Ising model on the ruby lattice, with J₁, J₂, J₄, W₁, W₂ and h

The infinite ruby lattice has sites (−1,−1), (2,−1), (1,1), (3,1), (−1,2), (1,3), repeated with periods (5,0) and (0,5), with metric R² = x² + xy + y². Each site has a spin σ = ±1, and H = Σ J σᵢσⱼ + Σ W σᵢσⱼσₖ − Σ h σᵢ, counting each pair once, with couplings labelled by symmetry class. W₁ acts on every image of the equilateral triangle (1,1), (3,1), (1,3) (1/3 per site). W₂ acts on every image of the right triangle (2,−1), (1,1), (3,1) (2 per site).

class | R² | example | pairs per site
1 | 3 | (2,−1) to (1,1) | 1
2 | 4 | (1,1) to (3,1) | 1
4 | 9 | (−2,1) to (1,1) | 1

Bound the ground-state energy per site, E₀, for (J₁, J₂, J₄, W₁, W₂, h) = (3, −1, 1, 1, 1, 8), (20, −15, 11, −5, 8, 40) and (12, −3, 3, −1, 4, 30).

With spatial averages M = ⟨σ⟩, C = ⟨σᵢσⱼ⟩ and T = ⟨σᵢσⱼσₖ⟩, the energy per site is E = J₁C₁ + J₂C₂ + J₄C₄ + (1/3)W₁T₁ + 2W₂T₂ − hM. An inequality that holds in every state of a small cluster can be averaged over all the cluster's symmetry images. That makes it a linear constraint on these moments in any configuration, periodic or not. Below, a, b, c, … are the values on a cluster's sites, in order, and brackets give the classes of their pairs. Each step adds a constraint that the last optimum violates, and minimizes E again. The steps were picked from a wider search, with the final certificate known.

For (3, −1, 1, 1, 1, 8), E = −8M + 3C₁ − C₂ + C₄ + (1/3)T₁ + 2T₂. Term by term, E ≥ −46/3 at the moments (M, C₁, C₂, C₄, T₁, T₂) = (1, −1, 1, −1, −1, −1).
On the pair a (2,−1), b (1,1) [in class 1], L₁ = ⟨(1−a)(1−b)⟩ = 1 − 2M + C₁ ≥ 0. It was −2 at the last optimum; now linear programming gives E ≥ −28/3 at (1, 1, 1, −1, −1, −1).
On (−2,1), (1,1) [in class 4], L₂ = ⟨(1−a)(1−b)⟩ = 1 − 2M + C₄ ≥ 0. It was −2; now E ≥ −22/3 at (1, 1, 1, 1, −1, −1).
On the right triangle a (2,−1), b (1,1), c (3,1) [bc in class 2; abc in T₂], ⟨(1−a)(1−b)(1+c) + (1−a)(1+b)(1−c)⟩ = 2 − 2M − 2C₂ + 2T₂, so L₃ = 1 − M − C₂ + T₂ ≥ 0. It was −2; now E ≥ −19/3 at (0, −1, 0, −1, −1, −1).
On (1,−2), (−2,1), (1,1) [all pairs in class 4], ⟨(a+b+c)²⟩ = 3 + 6C₄ ≥ 1, as the sum is odd, so L₄ = 1 + 3C₄ ≥ 0. It was −2; now E ≥ −6 at (1/3, −1/3, −1/3, −1/3, −1, −1).
On the rectangle a (2,−1), b (4,−1), c (1,1), d (3,1), add these lines, whose means follow the arrows:
  ac + bd → 2C₁
  abc + abd + acd + bcd → 4T₂
Over 2⁴ states the least sum is −2, so L₅ = 1 + C₁ + 2T₂ ≥ 0. It was −4/3; now E ≥ −16/3 at (1, 1, −1, 1, −1, −1).
On (1,1), (3,1) [in class 2], L₆ = ⟨(1−a)(1−b)⟩ = 1 − 2M + C₂ ≥ 0. It was −2, but (1/2, 0, 0, 0, −1, −1/2) still reaches −16/3.
On (1,1), (3,1), (1,3), add:
  −(a + b + c) → −3M
  −(ab + ac + bc) → −3C₂
  3abc → 3T₁
Over 2³ states the least sum is −3, so L₇ = 1 − M − C₂ + T₁ ≥ 0. It was −1/2; now E ≥ −31/6 at (1/2, 0, 0, 0, −1/2, −1/2).
The certificate is E + 31/6 = (19/8)L₁ + L₂ + (3/4)L₃ + (5/8)L₅ + (1/12)L₆ + (1/3)L₇, in which no term is negative. From above, a search of periodic cells suggests σ = −1 only at (4,−3), (−1,−1), (1,1), (6,3), (2,4), (−2,6), with periods (10,0), (0,10) (24-site cell). Per cell 12 of 24, 12 of 24 and 12 of 24 pairs are antiparallel, which matches the optimum, so E₀ = −31/6.
Relative to the ordering energy (a uniformly random configuration’s energy minus this one’s), 31/6, the gap went 197%, 81%, 42%, 23%, 16%, 3.2%, 3.2%, 0, and dropping one constraint reopens it to 68% (L₁), 6.5% (L₂), 29% (L₃), 16% (L₅), 3.2% (L₆) or 3.2% (L₇). For general couplings the multipliers are (6J₁ − 2J₂ − 2J₄ − W₁ − 6W₂ + h)/8 on L₁, J₄ on L₂, (2W₂ + h − 2J₁ − 2J₂ − 2J₄ − W₁)/4 on L₃, (2J₁ + 2J₂ + 2J₄ + W₁ + 6W₂ − h)/8 on L₅, (6J₂ + W₁ + 6W₂ + 3h − 6J₁ − 6J₄)/12 on L₆ and W₁/3 on L₇. Varying h alone, the proof holds for 23/3 ≤ h ≤ 13. Below 23/3 the structure is beaten by σ = −1 only at (4,−3), (−1,−1), (1,1), (3,1), (1,3), (−3,4), with periods (5,5), (−5,10) (18-site cell), with moments (1/3, −1/3, 1/3, −1/3, −1/3, −1/3). Above 13 it is beaten by σ = +1 everywhere, with moments (1, 1, 1, 1, 1, 1).

For (20, −15, 11, −5, 8, 40), E = −40M + 20C₁ − 15C₂ + 11C₄ − (5/3)T₁ + 16T₂. With L₁ to L₇, E ≥ −121/3 at (0, −1, 1, −1/3, 1, 0).
On (−2,1), (1,1), (−1,2) [ac, bc in class 1; ab in 4], (a+b+c)² ≥ 1 gives L₈ = 1 + 2C₁ + C₄ ≥ 0. It was −4/3; now E ≥ −107/3 at (1/3, −1/3, 1/3, −1/3, 1, −1/3).
On a (2,−1), b (1,1), c (3,1), d (−1,2), e (1,3), add:
  c + e − b − 2(a + d) → −3M
  2(ab + bd) → 4C₁
  −(bc + be + ce) → −3C₂
  2ad → 2C₄
  −bce → −T₁
  2(abc + bde) → 4T₂
Over 2⁵ states the least sum is −5, so L₉ = 5 − 3M + 4C₁ − 3C₂ + 2C₄ − T₁ + 4T₂ ≥ 0. It was −4/3; now E ≥ −305/9 at (1/3, −1/3, 1, −1/3, 1/3, 1/3).
On a (2,−1), b (4,−1), c (1,1), d (3,1), e (−1,2), f (4,2), g (1,3), k (−1,4), l (2,4), add:
  2(c + d + g) − 5(a + b + e + f + k + l) → −24M
  6(ac + bd + ce + df + gk + gl) → 36C₁
  −2(cd + cg + dg) − 6(ab + ek + fl) → −24C₂
  12(ae + bf + kl) → 36C₄
  −(acd + bcd + ceg + cgk + dfg + dgl) − 3(abc + abd + cek + dfl + egk + fgl) → −24T₂
Over 2⁹ states the least sum is −48, so L₁₀ = 4 − 2M + 3C₁ − 2C₂ + 3C₄ − 2T₂ ≥ 0. It was −4/3; now E ≥ −101/3 at (1/3, −1/3, 2/3, −1/3, 0, 0).
The certificate is E + 101/3 = (47/6)L₁ + (14/3)L₂ + (14/3)L₃ + (5/4)L₇ + (35/12)L₉ + (1/6)L₁₀. Take σ = −1 only at (−1,−3), (4,−3), (−3,−1), (−1,−1), (1,1), (3,1), (1,3), (6,3), with periods (10,0), (0,10) (24-site cell). Per cell 16 of 24, 4 of 24 and 16 of 24 pairs are antiparallel, which matches the optimum, so E₀ = −101/3.
Relative to the ordering energy, 101/3, the gap went 20%, 5.9%, 0.66%, 0, and dropping one constraint reopens it to 34% (L₁), 24% (L₃), 5.9% (L₉) or 0.66% (L₁₀). Dropping just L₂ or L₇ costs nothing. As C₂ = 2/3 + (1/12)L₁ + (5/12)L₂ − (7/6)L₃ + (1/6)L₇ + (1/6)L₉ − (1/4)L₁₀, any configuration within ε of E₀ has 2/3 − (3/2)ε ≤ C₂ ≤ 2/3 + (2/15)ε.

For (12, −3, 3, −1, 4, 30), E = −30M + 12C₁ − 3C₂ + 3C₄ − (1/3)T₁ + 8T₂. With L₁ to L₁₀, E ≥ −58/3 at (1/2, 0, 0, 0, 1, −1/2).
On (1,1), (3,1), (1,3) [all pairs in class 2; abc in T₁], L₁₁ = ⟨(1−a)(1−b)(1−c)⟩ = 1 − 3M + 3C₂ − T₁ ≥ 0. It was −3/2; now E ≥ −284/15 at (2/5, −1/5, 1/5, −1/5, 2/5, −2/5).
On a (1,−2), b (2,−1), c (4,−1), d (−2,1), e (1,1), f (3,1), g (1,3), add:
  −d − 2c − 4e − 6b − 7a → −20M
  4(ab + be) → 8C₁
  −2ef → −2C₂
  3ae + 2ad + de → 6C₄
  4ac − 4bg → 0, in a further class 6, with R² = 13
  af − dg → 0, in a further class 7, with R² = 19
  ag − df → 0, in a further class 8, with R² = 25
  −6efg → −6T₁
  6bef + 2(bce + bcf + cef) → 12T₂
Over 2⁷ states the least sum is −18, so L₁₂ = 9 − 10M + 4C₁ − C₂ + 3C₄ − 3T₁ + 6T₂ ≥ 0. It was −1/5; now E ≥ −511/27 at (11/27, −5/27, 5/27, −5/27, 1/3, −11/27).
On a cluster of 12 sites, optimized weights (not listed), checked on all 2¹² states, give L₁₃ = 147 − 171M + 60C₁ − 39C₂ + 60C₄ − 17T₁ + 120T₂ ≥ 0. It was −20/3; now E ≥ −170/9 at (4/9, −1/9, 1/9, −1/9, 0, −4/9).
The certificate is E + 170/9 = (39/4)L₁ + (8/3)L₂ + (7/2)L₃ + (23/12)L₅ + (43/180)L₁₁ + (1/180)L₁₃. Take σ = −1 only at (4,−3), (−1,−1), (1,1), (3,1), (−3,4), with periods (5,5), (−5,10) (18-site cell). Per cell 10 of 18, 8 of 18 and 10 of 18 pairs are antiparallel, which matches the optimum, so E₀ = −170/9.
Relative to the ordering energy, 170/9, the gap went 2.4%, 0.24%, 0.20%, 0, and dropping one constraint reopens it to 70% (L₁), 2.4% (L₂), 11% (L₃), 4.1% (L₅), 0.74% (L₁₁) or 0.20% (L₁₃). The simpler choice of σ = −1 only where x + y ≡ 1 mod 5 (6-site cell) has moments (1/3, −1/3, 1/3, 1/3, 1, −1/3), so the certificate's nonzero terms are L₂ = 2/3 and L₁₃ = 20, and it lies (8/3)·(2/3) + (1/180)·20 = 17/9 above the lower bound.

The searches whose results were kept took 2 s.